The spin of six strongly repelling electrons on a seven-site cluster with 13 bonds

The seven sites have one orbital each, and the 13 bonds are 1–2–…–7, 1–7, 2–5, 2–7, 3–6, 3–7, 4–6 and 5–7. The Hamiltonian is H = −t Σ hᵢⱼ + U Σ nᵢ↑nᵢ↓, where hᵢⱼ = Σσ (c†ᵢσ cⱼσ + h.c.) hops along a bond. Here t = 1, so energies are in units of t.

This finite Hubbard model holds six electrons, and E(S) is its lowest energy with total spin S. Which spin does the ground state have at large U, and from which U on can that be proved?

Each U that suffices for the proof is rounded up, as are bounds marked ≤. Ratios come from the printed numbers.

The one-electron levels are −3.89122, −1.28543, 0, 0.47877, 0.62762, 1.64819 and 2.42207. The fully polarized state fills the lowest six, for an energy of −2.4221 at any U. There is one hole, and the product of the matrix elements −t is negative around the loop through sites 1, 2 and 7, so Nagaoka's sign condition fails. Let T be the hopping, P project on states with no doubly occupied site, and Q = 1 − P. At U = ∞ only PTP is left.

S | multiplets in P | in Q | lowest of T | lowest of PTP
0 | 35 | 455 | −10.3533 | −3.0286
1 | 63 | 525 | −9.8745 | −3.1106
2 | 35 | 105 | −7.9615 | −3.0105
3 | 7 | 0 | −2.4221 | −2.4221

The triplet wins at U = ∞, and since that state feels no repulsion, its energy E* ≈ −3.1106 is an upper bound at every U. For another spin, let γ be the height of PTP above E*, and κ the depth of T below E*, so that Q(H − E*)Q ≥ U − κ. With B = QTP, the Schur complement shows that this spin lies above E* once U > κ + ‖B(PTP − E*)⁻¹B†‖, and more crudely once U > κ + ‖B‖²/γ. For S = 0 the crude value is about 7.2427 + 27.365/0.0820. Keeping all of QHQ gives the exact U at which the spin passes E*. Each value is rounded up and verified (0.09 s in all), and covers every larger U. S = 3 has no states in Q, and stays above E*.

S | κ | γ | ‖B‖² | U that suffices: crude | with the resolvent | with all of QHQ
0 | 7.2427 | 0.0820 | 27.365 | 341 | 279 | 271
2 | 4.8509 | 0.1001 | 17.169 | 177 | 169 | 164

So the ground state is a triplet for every U ≥ 271. The crude test asks for 1.26 times that, and the resolvent for 1.03 times. The triplet's own energy is lower at finite U, and an upper bound found at one U holds for all smaller U. Using it in place of E* extends the proof a step at a time.

from U | E(1) ≤ | first other spin to reach it | proved down to U
271 | −3.1943 | 0 | 134
134 | −3.2792 | 0 | 88.5
88.5 | −3.3648 | 0 | 66.1
66.1 | −3.4494 | 0 | 52.9
52.9 | −3.5320 | 0 | 44.4
44.4 | −3.6103 | 0 | 38.5
38.5 | −3.6842 | 0 | 34.3
34.3 | −3.7515 | 0 | 31.1

Together these prove S = 1 for all U ≥ 31.1, where we stop. Uncertified values of E(S) − E*, for the spins that depend on U, are:

U | S = 0 | S = 1 | S = 2
10 | −1.990 | −1.937 | −1.382
20 | −1.038 | −1.064 | −0.688
50 | −0.363 | −0.445 | −0.224
100 | −0.140 | −0.225 | −0.063
200 | −0.029 | −0.113 | 0.018
500 | 0.038 | −0.045 | 0.067
1000 | 0.060 | −0.023 | 0.084

Other electron numbers N < 7 go the same way.

N | E* | other S | κ | γ | ‖B‖² | U with the resolvent | with all of QHQ
2 | −6.4203 (S = 0) | 1 | −1.2437 | 1.2437 | 0.00 | 0 | 0
3 | −6.8411 (S = 1/2) | 3/2 | −1.6645 | 1.6645 | 0.00 | 0 | 0
4 | −6.2732 (S = 0) | 1 | 2.7947 | 0.4642 | 18.95 | 34.2 | 28.3
4 | the same | 2 | −1.5753 | 1.5753 | 0.00 | 0 | 0
5 | −5.0339 (S = 1/2) | 3/2 | 3.5552 | 0.3745 | 18.43 | 44.3 | 38.4
5 | the same | 5/2 | −0.9636 | 0.9636 | 0.00 | 0 | 0